Adsorbed layer on the two-sublattice honeycomb lattice, with V₁, V₂, V₂′, W, ε_A and ε_B

The infinite two-sublattice honeycomb lattice consists of the integer points (x, y) with x − y ≡ 1 (type A) or 2 (type B) mod 3, with metric R² = x² + xy + y². Each site has an occupation n = 0 or 1, and H = Σ V nᵢnⱼ + Σ W nᵢnⱼnₖ, counting each pair once, with couplings labelled by symmetry class. A particle also costs ε_A on type A and ε_B on type B. The particles model adatoms on the fcc (A) and hcp (B) hollows of a (111) face, ignoring any lower symmetry of the substrate. W acts on every image of the triangle (1,0), (0,1), (0,2) (3/2 per site).

class | R² | example | pairs per site
1 | 1 | (1,0) to (0,1), A–B | 3/2
2 | 3 | (1,0) to (0,2), A–A | 3/2
2′ | 3 | (2,0) to (0,1), B–B | 3/2

Bound the least energy per site E₀ at each coverage θ from 0 to 1, for (V₁, V₂, V₂′, W, ε_A, ε_B) = (10, 3, 3, −1, 10, 0), (4, 1, 1, 1, 0, 4), (5, 2, 1, 1, 0, 0) and (12, 1, 4, −1, 8, 0).

With spatial averages θ = ⟨n⟩, P = ⟨nᵢnⱼ⟩ and T = ⟨nᵢnⱼnₖ⟩, the energy per site is E = (3/2)V₁P₁ + (3/2)V₂P₂ + (3/2)V₂′P₂′ + (3/2)WT + (1/2)ε_A θ_A + (1/2)ε_B θ_B. An inequality that holds in every state of a small cluster can be averaged over all the cluster's symmetry images. That makes it a linear constraint on these moments in any configuration, periodic or not. Below, a, b, c, … are the values on a cluster's sites, in order, and brackets give the classes of their pairs. Coexisting domains of two structures attain the chord between their points (θ, E). Kanamori's method proves a chord to be E₀ by writing E minus the chord as a sum of nonnegative terms. Overall θ = (θ_A + θ_B)/2.

For (10, 3, 3, −1, 10, 0), E = 5θ_A + 15P₁ + (9/2)P₂ + (9/2)P₂′ − (3/2)T. A search of periodic cells suggests these structures, with moments (θ_A, θ_B, P₁, P₂, P₂′, T):
I: the empty lattice; (0, 0, 0, 0, 0, 0); θ = 0, E = 0
II: particles only at (0,1), with periods (3,0), (0,3) (6-site √3×√3 cell); (0, 1/3, 0, 0, 0, 0); θ = 1/6, E = 0
III: particles only at (2,0), (0,1), with periods (3,0), (0,3) (6-site √3×√3 cell); (0, 2/3, 0, 0, 1/3, 0); θ = 1/3, E = 3/2
IV: vacancies on type A and particles on type B; (0, 1, 0, 0, 1, 0); θ = 1/2, E = 9/2
V: vacancies only at (1,0), (0,2), with periods (3,0), (0,3) (6-site √3×√3 cell); (1/3, 1, 1/3, 0, 1, 0); θ = 2/3, E = 67/6
VI: vacancies only at (1,0), with periods (3,0), (0,3) (6-site √3×√3 cell); (2/3, 1, 2/3, 1/3, 1, 1/3); θ = 5/6, E = 113/6
VII: the full lattice; (1, 1, 1, 1, 1, 1); θ = 1, E = 55/2

On the triangle a (1,0), b (0,1), c (0,2) [types ABA; ab, bc in class 1; abc in T], ⟨ab(1−c) + bc(1−a)⟩ = 2P₁ − 2T, so L₁ = P₁ − T ≥ 0.
Chord I–II is exact, as E = (3/2)L₁ + 5θ_A + (27/2)P₁ + (9/2)P₂ + (9/2)P₂′ ≥ 0.
On the equilateral triangle a (1,−1), b (2,0), c (0,1) [types BBB; all pairs in class 2′], the integer N = a+b+c has ⟨N⟩ = 3θ_B and ⟨N²⟩ = 3θ_B + 6P₂′, so (N−1)(N−2) ≥ 0 gives L₂ = 1 − 3θ_B + 3P₂′ ≥ 0.
Chord II–III is exact, as E − (9θ − 3/2) = (3/2)L₁ + (3/2)L₂ + (1/2)θ_A + (27/2)P₁ + (9/2)P₂ ≥ 0.
On (1,0), (2,0), (0,1) [types ABB; ab, ac in class 1; bc in 2′], (a+b+c−1)(a+b+c−2) ≥ 0 gives L₃ = 1 − θ_A − 2θ_B + 2P₁ + P₂′ ≥ 0.
Chord III–IV is exact, as E − (18θ − 9/2) = (3/2)L₁ + (9/2)L₃ + (1/2)θ_A + (9/2)P₁ + (9/2)P₂ ≥ 0.
On (1,0), (0,1) [types AB; in class 1], L₄ = ⟨(1−a)(1−b)⟩ = 1 − θ_A − θ_B + P₁ ≥ 0.
On (2,0), (0,1) [types BB; in class 2′], L₅ = ⟨(1−a)(1−b)⟩ = 1 − 2θ_B + P₂′ ≥ 0.
On (1,0), (0,1), (0,2) [types ABA; ab, bc in 1; ac in 2; abc in T], L₆ = ⟨(1−a)(1−b)(1−c)⟩ = 1 − 2θ_A − θ_B + 2P₁ + P₂ − T ≥ 0.
Chord IV–V is exact, as E − (40θ − 31/2) = 7L₄ + (9/2)L₅ + 4L₆ + (1/2)P₂ + (5/2)T ≥ 0.
On (1,0), (−1,1), (0,2) [types AAA; all pairs in class 2], (a+b+c−1)(a+b+c−2) ≥ 0 gives L₇ = 1 − 3θ_A + 3P₂ ≥ 0.
Chord V–VI is exact, as E − (46θ − 39/2) = 12L₄ + (9/2)L₅ + (3/2)L₆ + L₇ + (1/2)(1 − θ_B) ≥ 0.
On (1,0), (0,2) [types AA; in class 2], L₈ = ⟨(1−a)(1−b)⟩ = 1 − 2θ_A + P₂ ≥ 0.
Chord VI–VII is exact, as E − (52θ − 49/2) = 12L₄ + (9/2)L₅ + (3/2)L₆ + 3L₈ + (7/2)(1 − θ_B) ≥ 0.

So at chemical potential μ the ground state has θ = 1/6 for 0 < μ < 9, θ = 1/3 for 9 < μ < 18, θ = 1/2 for 18 < μ < 40, θ = 2/3 for 40 < μ < 46 and θ = 5/6 for 46 < μ < 52. A linear program at fixed θ also bounds E₀, starting from the range that the one-site moments leave each term alone (Fréchet's inequalities). The table gives its bound at the θ of II, III, IV, V and VI as larger clusters are admitted, and the worst gap there, relative to the 61/16 by which IV beats a random arrangement with the same θ, which has E = 133/16.

θ | 1/6 | 1/3 | 1/2 | 2/3 | 5/6 | gap
each term alone (Fréchet) | 0 | 7/12 | 7/4 | 39/4 | 55/3 | 72%
plus L on ≤ 3 sites | 0 | 3/2 | 9/2 | 67/6 | 113/6 | 0

For (4, 1, 1, 1, 0, 4), E = 2θ_B + 6P₁ + (3/2)P₂ + (3/2)P₂′ + (3/2)T. The candidates are:
I: θ = 0, E = 0
VIII: particles only at (1,0), with periods (3,0), (0,3) (6-site √3×√3 cell); (1/3, 0, 0, 0, 0, 0); θ = 1/6, E = 0
IX: particles only at (1,0), (0,2), with periods (3,0), (0,3) (6-site √3×√3 cell); (2/3, 0, 0, 1/3, 0, 0); θ = 1/3, E = 1/2
X: particles on type A and vacancies on type B; (1, 0, 0, 1, 0, 0); θ = 1/2, E = 3/2
XI: vacancies only where 4x − y ≡ 1, 8, 11, 14, 20 mod 21 (14-site √7×√7 cell); (6/7, 3/7, 2/7, 5/7, 1/7, 1/7); θ = 9/14, E = 57/14
XII: vacancies only at (1,0), (1,2), with periods (2,2), (−2,4) (8-site 2×2 cell); (3/4, 3/4, 1/2, 1/2, 1/2, 1/4); θ = 3/4, E = 51/8
XIII: vacancies only at (0,1), with periods (3,0), (0,3) (6-site √3×√3 cell); (1, 2/3, 2/3, 1, 1/3, 2/3); θ = 5/6, E = 25/3
VII: θ = 1, E = 25/2

Chord I–VIII is exact, as E = 2θ_B + 6P₁ + (3/2)P₂ + (3/2)P₂′ + (3/2)T ≥ 0.
Chord VIII–IX is exact, as E − (3θ − 1/2) = (1/2)L₇ + (1/2)θ_B + 6P₁ + (3/2)P₂′ + (3/2)T ≥ 0.
Chord IX–X is exact, as E − (6θ − 3/2) = L₆ + (1/2)L₈ + 4P₁ + (3/2)P₂′ + (5/2)T ≥ 0.
On the sites of L₁, L₉ = ⟨b(1−a)(1−c)⟩ = θ_B − 2P₁ + T ≥ 0.
On the centred triangle a (1,0), b (−1,1), c (0,1), d (0,2) [types AABA; ac, bc, cd in 1; ab, ad, bd in 2], N = a+b+c+d has ⟨N⟩ = 3θ_A + θ_B and ⟨N²⟩ = 3θ_A + θ_B + 6P₁ + 6P₂, so (N−2)(N−3) ≥ 0 gives L₁₀ = 3 − 6θ_A − 2θ_B + 3P₁ + 3P₂ ≥ 0.
Chord X–XI is exact, as E − (18θ − 15/2) = (3/2)L₃ + (9/2)L₄ + (3/2)L₉ + (1/2)L₁₀ ≥ 0.
On the centred triangle a (1,−1), b (1,0), c (2,0), d (0,1) [types BABB; ab, bc, bd in 1; ac, ad, cd in 2′], N = a+b+c+d has ⟨N⟩ = θ_A + 3θ_B and ⟨N²⟩ = θ_A + 3θ_B + 6P₁ + 6P₂′, so (N−2)(N−3) ≥ 0 gives L₁₁ = 3 − 2θ_A − 6θ_B + 3P₁ + 3P₂′ ≥ 0.
Chord XI–XII is exact, as E − ((43/2)θ − 39/4) = (27/4)L₄ + (3/4)L₈ + (3/2)L₉ + (1/4)L₁₀ + (1/2)L₁₁ ≥ 0.
Chord XII–XIII is exact, as E − ((47/2)θ − 45/4) = (33/4)L₄ + (3/4)L₅ + (3/2)L₈ + (3/2)L₉ + (1/4)L₁₁ ≥ 0.
Chord XIII–VII is exact, as E − (25θ − 25/2) = 9L₄ + (3/2)L₅ + (3/2)L₈ + (3/2)L₉ + (1/2)(1 − θ_A) ≥ 0.
So θ = 1/6 for 0 < μ < 3, θ = 1/3 for 3 < μ < 6, θ = 1/2 for 6 < μ < 18, θ = 9/14 for 18 < μ < 43/2, θ = 3/4 for 43/2 < μ < 47/2 and θ = 5/6 for 47/2 < μ < 25.

For (5, 2, 1, 1, 0, 0), E = (15/2)P₁ + 3P₂ + (3/2)P₂′ + (3/2)T. The candidates are:
I: θ = 0, E = 0
XIV: particles only at (1,0), (1,2), with periods (2,2), (−2,4) (8-site 2×2 cell); (1/4, 1/4, 0, 0, 0, 0); θ = 1/4, E = 0
XV: particles only where 4x − y ≡ 1, 8, 11, 14, 20 mod 21 (14-site √7×√7 cell); (1/7, 4/7, 0, 0, 2/7, 0); θ = 5/14, E = 3/7
IV: θ = 1/2, E = 3/2
V: θ = 2/3, E = 4
VI: θ = 5/6, E = 8
VII: θ = 1, E = 27/2

Chord I–XIV is exact, as E = (15/2)P₁ + 3P₂ + (3/2)P₂′ + (3/2)T ≥ 0.
On the sites of L₁₀, N = a+b+c+d has ⟨N⟩ = 3θ_A + θ_B and ⟨N²⟩ = 3θ_A + θ_B + 6P₁ + 6P₂, so (N−1)(N−2) ≥ 0 gives L₁₂ = 1 − 3θ_A − θ_B + 3P₁ + 3P₂ ≥ 0.
On the sites of L₁₁, N = a+b+c+d has ⟨N⟩ = θ_A + 3θ_B and ⟨N²⟩ = θ_A + 3θ_B + 6P₁ + 6P₂′, so (N−1)(N−2) ≥ 0 gives L₁₃ = 1 − θ_A − 3θ_B + 3P₁ + 3P₂′ ≥ 0.
Chord XIV–XV is exact, as E − (4θ − 1) = (1/2)L₁₂ + (1/2)L₁₃ + (9/2)P₁ + (3/2)P₂ + (3/2)T ≥ 0.
Chord XV–IV is exact, as E − ((15/2)θ − 9/4) = (3/2)L₃ + (3/4)L₁₂ + (9/4)P₁ + (3/4)P₂ + (3/2)T ≥ 0.
Chord IV–V is exact, as E − (15θ − 6) = (3/2)L₄ + (3/2)L₅ + 3L₆ + (9/2)T ≥ 0.
On the sites of L₆, ⟨a(1−b)(1−c) + c(1−a)(1−b)⟩ = 2θ_A − 2P₁ − 2P₂ + 2T, so L₁₄ = θ_A − P₁ − P₂ + T ≥ 0.
Chord V–VI is exact, as E − (24θ − 12) = (9/2)L₄ + (3/2)L₅ + (3/2)L₁₀ + (3/2)L₁₄ + (3/2)(1 − θ_B) ≥ 0.
Chord VI–VII is exact, as E − (33θ − 39/2) = 9L₄ + (3/2)L₅ + (9/2)L₈ + (3/2)L₁₄ + (9/2)(1 − θ_B) ≥ 0.
So θ = 1/4 for 0 < μ < 4, θ = 5/14 for 4 < μ < 15/2, θ = 1/2 for 15/2 < μ < 15, θ = 2/3 for 15 < μ < 24 and θ = 5/6 for 24 < μ < 33.

For (12, 1, 4, −1, 8, 0), E = 4θ_A + 18P₁ + (3/2)P₂ + 6P₂′ − (3/2)T. The candidates are:
I: θ = 0, E = 0
II: θ = 1/6, E = 0
XV: θ = 5/14, E = 16/7
XVI: particles only at (0,−1), (4,−1), (1,0), (−1,1), (3,1), (1,2), (−1,3), (2,3), (3,4), with periods (6,0), (0,6) (24-site 2√3×2√3 cell); (1/4, 1/2, 0, 1/12, 1/4, 0); θ = 3/8, E = 21/8
X: θ = 1/2, E = 11/2
XVII: vacancies only at (2,0), (0,1), with periods (3,0), (0,3) (6-site √3×√3 cell); (1, 1/3, 1/3, 1, 0, 1/3); θ = 2/3, E = 11
XIII: θ = 5/6, E = 37/2
VII: θ = 1, E = 28

Chord I–II is exact, as E = (3/2)L₁ + 4θ_A + (33/2)P₁ + (3/2)P₂ + 6P₂′ ≥ 0.
Chord II–XV is exact, as E − (12θ − 2) = (3/2)L₁ + 2L₁₃ + (21/2)P₁ + (3/2)P₂ ≥ 0.
Chord XV–XVI is exact, as E − (19θ − 9/2) = (3/2)L₁ + 3L₃ + (1/2)L₁₂ + L₁₃ + 6P₁ ≥ 0.
On a (1,−1), b (−1,0), c (1,0), d (2,0), e (−1,1), f (0,1), g (−2,2), k (0,2), l (1,2), m (−1,3) [types BBABABBABB], add these lines, whose means follow the arrows:
  −9(c + e + k) → −27θ_A
  −3(a + b + d + g + l + m) − 15f → −33θ_B
  9(cf + ef + fk) + 6(ac + be + cd + eg + kl + km) → 63P₁
  3(ce + ck + ek) → 9P₂
  3(ad + af + bf + bg + df + fg + fl + fm + lm) − 3(ab + dl + gm) → 18P₂′
  −4(cef + cfk + efk) → −12T
Over 2¹⁰ states the least sum is −18, so L₁₅ = 6 − 9θ_A − 11θ_B + 21P₁ + 3P₂ + 6P₂′ − 4T ≥ 0.
Chord XVI–X is exact, as E − (23θ − 6) = 3L₃ + (1/2)L₁₅ + (3/2)P₁ + (1/2)T ≥ 0.
Chord X–XVII is exact, as E − (33θ − 11) = (1/2)L₁ + 6L₃ + (7/2)L₄ + L₆ + (1/2)L₈ ≥ 0.
Chord XVII–XIII is exact, as E − (45θ − 19) = (1/2)L₁ + 2L₂ + (31/2)L₄ + L₆ + (1/2)L₈ ≥ 0.
Chord XIII–VII is exact, as E − (57θ − 29) = (3/2)L₁ + (33/2)L₄ + 6L₅ + (3/2)L₈ + 5(1 − θ_A) ≥ 0.
So θ = 1/6 for 0 < μ < 12, θ = 5/14 for 12 < μ < 19, θ = 3/8 for 19 < μ < 23, θ = 1/2 for 23 < μ < 33, θ = 2/3 for 33 < μ < 45 and θ = 5/6 for 45 < μ < 57. At θ = 1/2 the linear program's bound, with Fréchet's inequalities always kept, drops from 11/2 to 31/6 without L₃. No other single L matters there.

The searches whose results were kept took 0.9 s.